A particle in an undecomino

· · A · · ·
B C D E · ·
F G H I J K

A to K are unit squares. Bound the lowest eigenvalue λ of the continuum −∇² in the lettered region, with ψ = 0 on its walls. Is the five-point finite-difference eigenvalue a bound here?

Bounds are rounded outwards (lower ones down, upper ones up). Gaps and percentages come from the printed bounds.

Enlarging the region lowers λ, so the enclosing 6×3 box gives λ ≥ π²(1/36 + 1/9) ≥ 1.370. Rounding it into a disc of the same area 11 also lowers it (Faber–Krahn), so λ ≥ 2.4048²π/11 ≥ 1.651. Along a wall-to-wall chord of length ℓ, the kinetic energy is at least π²/ℓ² per unit probability. Summed over the axis-parallel chords through a point, 1/ℓ² is 1/36 + 1/9 = 5/36 in H; 1/16 + 1/9 = 25/144 in D; 1/36 + 1/4 = 5/18 in F, G and I; 1/16 + 1/4 = 5/16 in B, C and E; 1/36 + 1 = 37/36 in J and K; 1/9 + 1 = 10/9 in A. So λ ≥ 5π²/36 ≥ 1.370.

The inscribed 4×2 rectangle BCDEFGHI gives λ ≤ 5π²/16 ≤ 3.085. A better trial state mixes the normalized ground states of two rectangles, each extended by zero: u₁ on BCDEFGHI (4×2, level 3.085) and u₂ on ADH (1×3, level 10.97). Where they overlap, (∫uᵢuⱼ, ∫∇uᵢ·∇uⱼ) is (0.469, 0.805) for u₁u₂. These are rounded to the safe side, and ψ = 10u₁ + u₂ has ∫ψ² ≥ 110.38 and ∫|∇ψ|² ≤ 335.57, so λ ≤ 3.041.

Hersch's method gives each shared edge its own number p, and adds p∫ψ² over that edge to the energy on one side and −p∫ψ² on the other, which changes nothing in total. Each square then separates into intervals with these Robin coefficients at their ends (∞ at walls), and λ is at least the lowest square's level. The table gives each interval's two coefficients and its ground state, with rounded constants and coordinates measured within the square, and adds up the exact levels, each rounded down.

square | x ends: ground state | y ends: ground state | level ≥
A | (∞, ∞): sin(πx) | (−2.69, ∞): sinh(2.66(1−y)) | 9.869 − 7.097 = 2.772
B | (∞, −0.88): sin(0.593x) | (−0.03, ∞): sin(1.55(1−y)) | 0.351 + 2.407 = 2.758
C | (0.88, −0.44): sin(0.215x + 0.24) | (0.13, ∞): sin(1.65(1−y)) | 0.046 + 2.720 = 2.766
D | (0.44, 0.9): cos(1.08x − 0.39) | (0.16, 2.69): sin(1.26(1−y) + 0.44) | 1.168 + 1.585 = 2.753
E | (−0.9, ∞): sin(0.542(1−x)) | (0, ∞): cos(πy/2) | 0.294 + 2.467 = 2.761
F | (∞, −0.92): sin(0.486x) | (∞, 0.03): sin(1.59y) | 0.236 + 2.527 = 2.763
G | (0.92, −0.11): cos(0.744x − 0.89) | (∞, −0.13): sin(1.48y) | 0.553 + 2.200 = 2.753
H | (0.11, 0.59): cos(0.784x − 0.14) | (∞, −0.16): sin(1.46y) | 0.615 + 2.136 = 2.751
I | (−0.59, 2.66): sin(0.542(1−x) + 0.20) | (∞, 0): sin(πy/2) | 0.293 + 2.467 = 2.760
J | (−2.66, 2.69): sinh(2.66(1−x) + 2.6) | (∞, ∞): sin(πy) | −7.075 + 9.869 = 2.794
K | (−2.69, ∞): sinh(2.66(1−x)) | (∞, ∞): sin(πy) | −7.097 + 9.869 = 2.772

Hence λ ≥ 2.751, set by H. Subdividing tightens this. Each row below uses the optimal p on its grid for the lower bound, and Rayleigh–Ritz with piecewise biquadratic functions for the upper one. Graded parts grow as 1:3:5:… from both ends.

parts per side | numbers p | functions | lower | upper | gap/upper | time
1 | 13 | 27 | 2.757 | 2.905 | 5.1% | 7 ms
2 equal | 70 | 141 | 2.790 | 2.879 | 3.1% | 20 ms
4 equal | 316 | 633 | 2.828 | 2.871 | 1.5% | 40 ms
8 equal | 1336 | 2673 | 2.848 | 2.867 | 0.66% | 0.1 s
8 graded | 1336 | 2673 | 2.8565 | 2.8653 | 0.31% | 0.1 s
16 graded | 5488 | 10977 | 2.8624 | 2.8650 | 0.091% | 0.6 s

The certificate's 2.751 closes 91% of the gap between Faber–Krahn's 1.651 and the upper bound 2.8650.

On a box, the five-point Laplacian always underestimates λ. On this region it gives, in floating point:

spacing | inner points | eigenvalue | verdict
1/2 | 27 | 2.8553 | too low
1/3 | 73 | 2.8829 | too high
1/4 | 141 | 2.8856 | too high
1/6 | 343 | 2.8821 | too high
1/8 | 633 | 2.8785 | too high
1/12 | 1477 | 2.8740 | too high
1/16 | 2673 | 2.8715 | too high
1/24 | 6121 | 2.8691 | too high

It errs on both sides, so it is no bound of either kind.